Bounds on the magnetization curve of the spin-1/2 Heisenberg antiferromagnet on a partly bond-decorated martini lattice, J = (1, 1/2)

Spins 1/2 sit on the infinite martini lattice with an extra site on each bond of one kind. Its 2D cell has seven sites (A1 to A3, B, C1 to C3), and B(0,−1) is B shifted by (0,−1) cells. Each cell's nine bonds form two symmetry classes:
class 1, J₁ = 1: A1–C1, A1–C2, A2–C1, A2–C3, A3–C2, A3–C3 (making hexagons)
class 2, J₂ = 1/2: A1–B(0,−1), A2–B, A3–B(−1,0) (original bonds, making three-arm stars)
H = Σ J Sᵢ·Sⱼ − h Σ Sᶻᵢ counts each bond once, with ħ = 1. Bound the ground-state energy per site e at every h ≥ 0, and the field h* at which all spins become polarized.

Decimal bounds and ranges are rounded outwards (lower ends down, upper ends up). Gaps and the trial energy's size come from the rounded bounds.

Let c₁, c₂ be the mean of ⟨S·S⟩ over each class, and m that of ⟨Sᶻ⟩, which by site letter is m = (3/7)m(A) + (1/7)m(B) + (3/7)m(C). Then e = (6/7)c₁ + (3/14)c₂ − hm. A piece with total spin T has Tᶻ ≤ T, so any rising line under its levels, plotted against T, is an operator inequality in Tᶻ. Averaged over the piece's symmetry copies, it holds for these means in any state. S₁, S₂, … are a piece's spins as listed, and a sum of spins shares its letter with its quantum number.

The bond A1–C1 has levels −3/4, 1/4 at T = 0, 1, so c₁ ≥ max[−3/4, m(A) + m(C) − 3/4].
The bond A1–B(0,−1) likewise gives c₂ ≥ max[−3/4, m(A) + m(B) − 3/4].
(a) On the three-arm star {A1, C1, C2, B(0,−1)}, K = S₂+S₃+S₄ and T = S₁+K give S₁·K = (1/2)T(T+1) − (1/2)K(K+1) − 3/8. Its lowest level for each T is −3/4, −5/4, 3/4 at T = 0, 1, 2, and Tᶻ averages to m(A) + m(B) + 2m(C). So
  2c₁ + c₂ ≥ max[−5/4, 2m(A) + 2m(B) + 4m(C) − 13/4].
(b) On the two-arm star {A1, C1, C2}, K = S₂+S₃ and T = S₁+K give S₁·K = (1/2)T(T+1) − (1/2)K(K+1) − 3/8. Its lowest level for each T is −1, 1/2 at T = 1/2, 3/2, and Tᶻ averages to m(A) + 2m(C). So
  2c₁ ≥ max[−1, (3/2)m(A) + 3m(C) − 7/4].
(c) The two-arm star {A1, C1, B(0,−1)} has the levels of (b), and Tᶻ averages to m(A) + m(B) + m(C). So
  c₁ + c₂ ≥ max[−1, (3/2)m(A) + (3/2)m(B) + (3/2)m(C) − 7/4].

Minimizing e under these, with c₁ ≤ 1/4, c₂ ≤ 1/4, |m(A)| ≤ 1/2, |m(B)| ≤ 1/2 and |m(C)| ≤ 1/2, gives a broken line:
h | optimal c₁, c₂ | optimal m(A), m(B), m(C) | e ≥
0 to 9/4 | −1/2, −1/4 | 0, 5/12, 1/4 | −27/56 − (1/6)h
above 9/4 | 1/4, 1/4 | 1/2, 1/2, 1/2 | 15/56 − (1/2)h
As e is concave in h, and its slope is at least −1/2, only the corners need proof, each by a positive combination of the inequalities:
  h = 0: e = (3/14)(2c₁ + c₂) + (3/7)c₁ ≥ −15/56 − 3/14 = −27/56
  h = 9/4: e = (9/14)(c₁ − m(A) − m(C)) + (3/28)(2c₁ + 2c₂ − 3m(A) − 3m(B) − 3m(C)) ≥ −27/56 − 3/8 = −6/7

Trial states give upper bounds. In the cone state the spins have azimuth 0° at A1, 0° at A2, 0° at A3, 180° at B, 180° at C1, 180° at C2, 180° at C3 in every cell, and one polar angle θ. So e ≤ −(15/56) sin²θ + (15/56) cos²θ − (1/2)h cos θ, which is least at cos θ = (7/15)h, up to 1.
State 1 has A1, A2 and A3 down and the rest up: c₁ = −1/4, c₂ = −1/4 and m = 1/14, so e ≤ −15/56 − (1/14)h.
State 2 has all spins up: c₁ = 1/4, c₂ = 1/4 and m = 1/2, so e ≤ 15/56 − (1/2)h.

The pieces are added one at a time below. Gaps are relative to 0.267, the size of the trial energy at h = 0. The last column is what the inequalities allow once e is at most the trial energy, before that is rounded.
h | e ≥ from bonds | with (a) | with (b) | with (c) | e ≤ | gap | m over its saturated value
0 | −0.804 | −0.590 | −0.483 | −0.483 | −0.267 (state 1) | 81% | ≤ 0.53
0.5 | −0.840 | −0.625 | −0.572 | −0.566 | −0.303 (state 1) | 99% | ≤ 0.64
1 | −0.875 | −0.661 | −0.661 | −0.649 | −0.384 (cone) | 99% | ≤ 0.76
1.5 | −0.911 | −0.750 | −0.750 | −0.733 | −0.530 (cone) | 76% | 0.06 to 0.88
2 | −0.947 | −0.840 | −0.840 | −0.816 | −0.734 (cone) | 31% | 0.25 to 0.99

Above h = 9/4 the lower bound equals the polarized state's energy, so h* ≤ 9/4. The cone is lower than that state up to h = 15/7. Small tilts εu, with u = 6, 6, 6, −3, −5, −5, −5 on A1, A2, A3, B, C1, C2, C3, do better. As Σ(uᵢ − uⱼ)² is 726 and 243 by class, they change a cell's energy by ε²/2 times hΣSᵢuᵢ² − ΣJSᵢSⱼ(uᵢ − uⱼ)² = 96h − 1695/8, which is negative for h < 565/256. So 2.207 ≤ h* ≤ 2.250.